The mixture A₅B₂C in a three-dimensional trap, with Gaussian forces

Five bosons A of mass 3, two bosons B of mass 3 and one particle C of mass 1 move in ℝ³, each with p²/2m + ½mx² (ħ = ω = 1). A pair at distance r has V = −exp(−r²/2.25) for AA, V = −exp(−r²/2.25) for AB, V = −exp(−r²/2.25) for AC, V = 0 for BB and V = −1.5 exp(−r²/2.25) for BC. E is the ground-state energy.

Bounds, including those on the pairs' levels, are rounded outwards (lower ones down, upper ones up). The gap and percentages come from the printed numbers.

The total mass is 15 + 6 + 1 = 22. Post's identity makes H − 3/2 a sum of pair terms ½wp² + ½kr² + V, with k = mm′/22 and w = (m + m′)²/(22mm′). Bazley's projection certifies their levels.
pair | number | k | w | √(wk) | first order | level ≥
AA | 10 | 9/22 | 2/11 | 0.2727 | 0.4091 − 0.6776 | −0.3207
AB | 10 | 9/22 | 2/11 | 0.2727 | 0.4091 − 0.6776 | −0.3207
AC | 5 | 3/22 | 8/33 | 0.1818 | 0.2727 − 0.4976 | −0.3392
BB | 1 | 9/22 | 2/11 | 0.2727 | 0.4091 + 0 | 0.4090
BC | 2 | 3/22 | 8/33 | 0.1818 | 0.2727 − 0.7463 | −0.6972
So E ≥ 1.5 − 10 × 0.3207 − 10 × 0.3207 − 5 × 0.3392 + 0.4090 − 2 × 0.6972 = −7.5954.

The internal kinetic energy of A₅ and B₂ can be reshared, since any normalized mix of pᵢ − P/N, pⱼ − P′/N′ and two species' relative momentum is conjugate to r, with P and P′ their total momenta. A share s from N bosons of total mass M gives like pairs w = 4s/M, and n unlike pairs √w = Σ√(s(N − 1)²/Mn) + √((M + M′)²/22MM′n). A gives 0.659 (was 15/22) to AA, 0.262 (was 3/11) to AB and 0.079 (was 1/22) to AC; B gives 0.742 (was 15/22) to AB, 0.124 (was 3/11) to BB and 0.134 (was 1/22) to BC (0.39 s to optimize).
pair | w, rounded down | √(wk) | first order | level ≥
AA | 0.659 × 4/15 ≥ 0.17573 | 0.2681 | 0.4022 − 0.6815 | −0.3314
AB | [√(0.262 × 8/75) + √(0.742 × 1/60) + √(49/2200)]² ≥ 0.18285 | 0.2735 | 0.4103 − 0.6769 | −0.3189
AC | [√(0.079 × 16/75) + √(128/825)]² ≥ 0.27427 | 0.1934 | 0.2901 − 0.4804 | −0.3028
BB | 0.124 × 2/3 ≥ 0.082666 | 0.183896 | 0.2758 + 0 | 0.2758
BC | [√(0.134 × 1/12) + √(49/264)]² ≥ 0.28782 | 0.1981 | 0.2972 − 0.7105 | −0.6343
Now E ≥ 1.5 − 10 × 0.3314 − 10 × 0.3189 − 5 × 0.3028 + 0.2758 − 2 × 0.6343 = −7.5098.

From above take exp(−½Σar²), with a = 0.64 for AA, 0.64 for AB, 0.29 for AC, 0.45 for BB and 0.35 for BC. A pair has ⟨r²⟩ = (3/2)R and ⟨exp(−r²/2.25)⟩ = (1 + R/2.25)^(−3/2), where R is its resistance in a network of conductances a. Modes within A have stiffness 5 × 0.64 + 2 × 0.64 + 1 × 0.29 = 4.77 and within B have stiffness 5 × 0.64 + 2 × 0.45 + 1 × 0.35 = 4.45. Energies are rounded up.
pair | R | (3/4)a(1/m + 1/m′) | (3/4)kR | ⟨V⟩ | all such pairs
AA | 2/4.77 ≈ 0.41929 | 0.32000 | 0.12865 | −0.77389 | −3.25240
AB | (4/5)/4.77 + (1/2)/4.45 + 1/6.872 ≈ 0.42559 | 0.32000 | 0.13058 | −0.77115 | −3.20570
AC | (4/5)/4.77 + 1/2.08099 ≈ 0.64826 | 0.29000 | 0.06630 | −0.68401 | −1.63855
BB | 2/4.45 ≈ 0.44944 | 0.22500 | 0.13790 | 0 | 0.36290
BC | (1/2)/4.45 + 1/1.88217 ≈ 0.64366 | 0.35000 | 0.06583 | −1.02847 | −1.22528
With the centre of mass, E ≤ −7.4590.

So −7.5098 ≤ E ≤ −7.4590. The gap 0.0508 is 0.24% of the trial state's Σ|⟨V⟩| = 20.9, and resharing closed 63% of Post's. Gaussians of the unrounded widths overshoot the reshared levels by totals of 0.0050 for AA, 0.0056 for AB, 0.0120 for AC, under 0.0001 for BB and 0.0141 for BC, leaving 0.0141 for the trial state's extra kinetic energy and rounding. Without the trap this state has internal energy −12.152 or less, so some of the atoms bind by themselves.

Changing only AB gives:
V for AB | A's share to AB | Post | reshared | upper
exp(−r²/2.25) | 0.029 | 5.572 | 6.312 | 6.756
−0.5 exp(−r²/2.25) | 0.2 | −3.834 | −3.719 | −3.656
−2 exp(−r²/2.25) | 0.367 | −15.540 | −15.362 | −15.319